Bose–Bose mixture on the two-leg ladder at filling 1/2 + 1/2

Each site of the infinite two-leg ladder holds any number of bosons a and b, with n = n_a + n_b. A site has 2 leg bonds and 1 rung bond.
H = −Σ_leg K_ij − 2 Σ_rung K_ij + Σ u_i, with K_ij = a_i†a_j + b_i†b_j + h.c. and u = 20n_a(n_a − 1) + 20n_b(n_b − 1) + 30n_a n_b.
Bound e, the lowest energy per site at mean density ⟨n_a⟩ = 1/2 and ⟨n_b⟩ = 1/2.

Bounds and percentage ranges are rounded outwards (lower ends down, upper ends up). Gaps and other percentages come from the printed numbers.

Anderson's bound writes H as a sum of overlapping cluster Hamiltonians h, each at least its lowest level. A chemical potential handles the density: replacing u by v = u − 2n shifts e by −2. Each h conserves N = Σ n, so small N can be diagonalized (levels at or near the minimum are rounded down, to certified floors). For the tail of large N, h is bounded by a sum of one-site floors, since ±K_ij ≤ n_i + n_j, and minimizing over the composition gives u ≥ (35/2)n² − 20n.
A leg bond has h = −K₁₂ + ¼(v₁ + v₂). On |a, b⟩, |ab, 0⟩ (symmetrized) it is [−1, −2; −2, 13/2]. For N = 0…2 the lowest levels, with their (N_a, N_b), are 0, −1.5001 (1, 0), −1.5001 (1, 1). For whole n the floor is 4.375n² − 6.5n ≥ 8n − 11.5 on each end, so h ≥ 8N − 23, which is at least 1 from N = 3 on.
A rung bond has 2 times the h of a leg bond.
So e ≥ 2 − 1.5001 + 1/2 × (−3.0002) ≥ −1.001.

For the star of bonds around a site, let h be 0.82u − 12n at the centre, plus the mean of 0.05u − 0.29n − K over its 2 leg neighbours, plus 0.13u − 1.61n − K for its rung neighbour. For N = 0…7 the lowest levels, with their (N_a, N_b), are 0, −12.137 (1, 0), −13.941 (1, 1), −14.191 (2, 1), −14.3474 (2, 2), −13.857 (3, 2), −13.222 (3, 3), −11.868 (4, 3), and none is below −10.305 from there to N = 10. For whole n the floor is 14.35n² − 30.4n ≥ 2n − 18.05 on the centre, 0.4375n² − 1.145n ≥ 2n − 5.58 on each of 2 tips and 2.275n² − 5.21n ≥ 2n − 5.32 on one tip, so h ≥ 2N − 34.53, which is at least −12.53 from N = 11 on. The stars add up to H with u replaced by u − 13.9n, so e ≥ 13.9 − 14.3474 ≥ −0.448.

Trial states bound e from above. The best Gutzwiller product of one-site states that was found has n = 1. On-site energy 0 and hopping 0 give e ≤ 0.000. Products of clusters of 2 sites, holding all the rung bonds, give −0.262. A pair gas starts from n = 1 everywhere, each boson in the same superposition, with energy 0. Exciting a bond to the normalized first-order correction to its two sites costs Δ = 33.6, with matrix element τ = 1.4√2 and 2.8√2 on leg and rung bonds. Let ψ be the square root of a distribution that excites disjoint bonds with weight y² each, y = 0.057 and 0.11. As ψ ≥ 0 and no off-diagonal element of H is positive, other hops can be dropped, and a bond that is excited with probability w adds at most w(Δ − 2τ/y). The monomer–dimer recursion gives w ≥ 0.003142 and 0.01180. With 1 and 1/2 bonds per site that adds at most −0.339, so e ≤ −0.339. Matrix-product states of bond dimension 2, 4, 8 and 12 give −0.164, −0.338, −0.356 and −0.360.

In the table, a cluster's bonds first have equal weights within a class, each with its share of its ends. Then each u, n_a, n_b and bond gets its own weight. The chemical potential is optimized for every entry. Sectors up to the listed N (lower for a row's smaller clusters) are certified one by one, on symmetric states, which hold the lowest level by Perron–Frobenius. Gaps from the reweighted bounds to −0.360 are relative to T = 0.736, the size of the hopping energy in the matrix-product state.
clusters | sites | N ≤ | states in the largest sector | e ≥ (equal) | e ≥ (reweighted) | gap | seconds
bonds | 2, 2 | 18 | 50 | −1.001 | −1.001 | 87% | 2
pairs of adjacent bonds of one class + rung bonds | 3, 2 | 6 | 52 | −0.826 | −0.782 | 57% | 0.3
stars | 4 | 9 | 1034 | −0.533 | −0.448 | 12% | 4
4-rings | 4 | 8 | 313 | −0.508 | −0.508 | 20% | 0.4

Once averaged over the lattice's symmetries, a state has the same ⟨n⟩, ⟨u⟩ and ⟨K⟩ throughout each class, and reweighting exploits that. The optimum of the equally weighted stars has these uncertified averages:
part | averages | its best share of the class's u or K
α: 1 site of degree 3 | ⟨n⟩ = 1.00, ⟨u⟩ = 0.74 | 0.82
β: 2 sites of degree 1 | ⟨n⟩ = 1.00, ⟨u⟩ = 0.21 | 0.05
γ: 1 site of degree 1 | ⟨n⟩ = 1.00, ⟨u⟩ = 0.48 | 0.13
2 leg bonds α–β | ⟨K⟩ = 0.41 | 1.00
1 rung bond α–γ | ⟨K⟩ = 0.66 | 1.00
After reweighting, ⟨u⟩ = 0.52 on sites, ⟨K⟩ = 0.39 on leg bonds and ⟨K⟩ = 0.57 on rung bonds. Leaving the weights of n or of u unoptimized gives −0.492 or −0.533. With all weights free, also making equivalent sites agree on every P(n) up to n = 4 gives −0.446. At the reweighted optimum (−0.448) the 4-site cluster has N = 4, and P(n) ≈ 0.017, 0.967, 0.016, <0.001, … on a site of degree 3, against 0.011, 0.978, 0.011, <0.001, … in the matrix-product state. Thus −0.446 ≤ e ≤ −0.360, and the Gutzwiller bound is too high by 48% to 61% of T.

With the hopping scaled by s, using reweighted stars:
s | e ≥ | Gutzwiller e ≤
1/4 | −0.025 | 0.000
1/2 | −0.103 (limited by the tail) | 0.000
3/4 | −0.242 | 0.000
5/4 | −0.727 | 0.000
3/2 | −1.081 | −0.005
2 | −2.011 | −0.490
As e is concave in s, the true hopping energy at s = 1 is at least (−1.081 + 0.36)/0.5 = −1.442 and at most (−0.36 + 0.103)/0.5 = −0.514.